Bounds on the spin states of a ligand-centred triangle of ions of spin 1, 1/2 and 1/2, with a hole

The cluster has six orbitals and seven electrons, with model parameters in eV:
- ion A: orbitals d₁ and d₂ at ε = −4.4; U = 5, J = 0.8
- ions B and C: orbital d₁ at ε = −1; U = 5
- ligand L: orbitals x and y at ε = −6; U = 4, J = 1.2
Each atom has Σ εᵢnᵢ + U Σ nᵢ↑nᵢ↓, plus Kanamori's (U − 5J/2)nᵢnⱼ − 2J Sᵢ·Sⱼ + J(c†ᵢ↑c†ᵢ↓cⱼ↓cⱼ↑ + h.c.) for each pair of its orbitals. The hopping −t Σσ (c†ᵢσ cⱼσ + h.c.) has t = 1.2 for A(d₁)–L(x); t = −0.6 for B(d₁)–L(x) and C(d₁)–L(x); t = 1.04 for B(d₁)–L(y); t = −1.04 for C(d₁)–L(y).

E(S) is this finite model's lowest energy with total spin S, measured from −20.2 eV, the rounded minimum without hopping. Which spin is lowest, and how much of the Hilbert space does a proof need?

Bounds are rounded outwards (lower ones down, upper ones up, after a tiny safety margin that can shift even round values). Unless stated otherwise, differences and percentages come from the printed numbers.

Write n(s) for an atom with n electrons and spin s. The atomic multiplets used below are
- A: 1(1/2) at −4.4; 2(1) at −6.2; 2(0) at −4.6; 3(1/2) at −2.2
- B and C: 0(0) at 0; 1(1/2) at −1; 2(0) at 3
- L: 2(1) at −11.6; 2(0) at −9.2 and −6.8; 3(1/2) at −12; 4(0) at −12

Sort the states of spin S into classes by the multiplet on each atom, merging classes that differ by a symmetry of the bond pattern. If a state's parts have lengths xₖ, then ⟨H⟩ ≥ Σ fₖxₖ² − 2Σ τₖₗxₖxₗ, where fₖ is class k's atomic energy and τₖₗ, for l < k, is the norm of the hopping between two classes. So this comparison matrix's lowest eigenvalue bounds E(S) from below. H also conserves the parity of the electron count in each of {A(d₁), B(d₁), C(d₁), L(x), L(y)} and A(d₂), so each parity sector can have its own matrix, and E(S) is at least the least of their bounds. Numerically a lowest state lies in (even, odd) for S = 1/2, 3/2 and 5/2. There the matrix has 30 classes for S = 1/2, 18 classes for S = 3/2 and three classes for S = 5/2, of which the table lists the main ones.

class | A B C L | f | τ to earlier rows, S = 1/2 | τ to earlier rows, S = 3/2 | τ to earlier rows, S = 5/2 | x² at the bound, S = 1/2 | true weight
1 | 2(1) 1(1/2) 1(1/2) 3(1/2) | 0 | – | – | – | 0.477 | 0.559
2 | 2(1) 1(1/2) 0(0) 4(0) | 1 | 1.90 to 1 | 1.90 to 1 | no such state | 0.156 | 0.249
3 | 2(0) 1(1/2) 1(1/2) 3(1/2) | 1.6 | – | – | no such state | 0.040 | 0.006
4 | 1(1/2) 1(1/2) 1(1/2) 4(0) | 1.8 | 1.47 to 1, 0.849 to 3 | 1.47 to 1, 0.849 to 3 | no such state | 0.078 | 0.040
5 | 2(0) 1(1/2) 0(0) 4(0) | 2.6 | 1.90 to 3 | no such state | no such state | 0.012 | 0.0006
6 | 2(1) 2(0) 1(1/2) 2(1) | 4.4 | 1.47 to 1 | 1.47 to 1 | 1.47 to 1 | 0.045 | 0.032
7 | 3(1/2) 1(1/2) 1(1/2) 2(1) | 4.4 | 1.20 to 1, 1.04 to 3 | 1.20 to 1, 1.04 to 3 | 1.20 to 1 | 0.043 | 0.025
8 | 2(1) 2(0) 0(0) 3(1/2) | 5 | 1.20 to 2, 1.47 to 6 | 1.20 to 2, 1.47 to 6 | no such state | 0.019 | 0.019
9 | 3(1/2) 1(1/2) 0(0) 3(1/2) | 5 | 1.20 to 2, 1.20 to 5, 2.08 to 7 | 1.20 to 2, 1.70 to 7 | no such state | 0.033 | 0.020
10 | 1(1/2) 2(0) 1(1/2) 3(1/2) | 5.8 | 1.70 to 4, 1.47 to 6 | 1.70 to 4, 1.20 to 6 | no such state | 0.020 | 0.008
11 | 2(1) 2(0) 1(1/2) 2(0) | 6.8 | 1.47 to 1, 0.849 to 8, 0.849 to 10 | 1.47 to 1, 0.849 to 8, 0.849 to 10 | no such state | 0.019 | 0.017
12 | 3(1/2) 1(1/2) 1(1/2) 2(0) | 6.8 | 1.04 to 1, 0.600 to 3, 1.20 to 9 | 1.04 to 1, 0.600 to 3, 1.20 to 9 | no such state | 0.013 | 0.006
13 | 2(1) 2(0) 1(1/2) 2(0) | 9.2 | 1.34 to 1, 0.849 to 8, 0.849 to 10 | 1.34 to 1, 0.849 to 8, 0.849 to 10 | no such state | 0.010 | 0.008
14 | 3(1/2) 1(1/2) 1(1/2) 2(0) | 9.2 | 1.04 to 1, 0.600 to 3, 1.20 to 9 | 1.04 to 1, 0.600 to 3, 1.20 to 9 | no such state | 0.009 | 0.002
the rest | … | … | … | … | … | 0.026 | 0.008

With their entries unrounded, the whole matrices' lowest eigenvalues are at least −3.291, −3.098 and −0.706. Next, keep all states below a cut in f. Alone they give an upper bound. Keeping their coupling to the rest, whose own block is replaced by floors from its comparison matrix, gives a lower bound. For S = 1/2 the cuts keep 6, 24, 76, 130 and 194 of 210 states. The last row is a verified diagonalization, and the others took 0.6 s in all.

method | E(1/2) | E(3/2) | E(5/2)
classes by charge alone | ≥ −3.252 | ≥ −3.079 | ≥ −0.706
classes by multiplet | ≥ −3.442 | ≥ −3.168 | ≥ −0.706
classes by multiplet and parity | ≥ −3.291 | ≥ −3.098 | ≥ −0.706
cut at 1 eV | [−3.291, 0.001] | [−3.098, 0.001] | [−0.447, 0.001]
cut at 3 eV | [−3.273, −1.537] | [−2.644, −1.463] | [−0.447, 0.001]
cut at 6 eV | [−2.572, −2.011] | [−2.207, −1.869] | [−0.447, −0.446]
cut at 10 eV | [−2.405, −2.319] | [−2.195, −2.167] | [−0.447, −0.446]
cut at 16 eV | [−2.385, −2.382] | [−2.194, −2.193] | [−0.447, −0.446]
all states | [−2.3841, −2.3840] | [−2.1936, −2.1935] | [−0.4464, −0.4463]

For S = 1/2 the multiplet bound in the sector shown misses the last row's upper end by 0.907 eV, or 38% of |E(1/2)|, which measures the gain from hopping. Making the true state's couplings between classes all negative accounts for <0.1% of the unrounded slack; that part is interference around loops of classes. Finer classes needn't help: for S = 1/2 and 3/2, splitting the charge classes by multiplet lowers the bound. The ground state is a doublet, and the quartet is 190.4 to 190.6 meV higher. Given its upper bound, the rows down to the cut at 6 eV already exclude the other spins shown.

With every hopping scaled, the bound by multiplet and parity and a numerical eigenvector give these brackets.

factor | E(1/2) | E(3/2) | E(5/2) | width/|E(1/2)|
0.25 | [−0.342, −0.256] | [−0.341, −0.243] | [−0.051, −0.030] | 34%
0.5 | [−1.099, −0.824] | [−1.082, −0.776] | [−0.196, −0.119] | 33%
1.5 | [−6.095, −4.327] | [−5.510, −3.869] | [−1.399, −0.915] | 41%
2 | [−9.242, −6.547] | [−8.141, −5.699] | [−2.188, −1.473] | 41%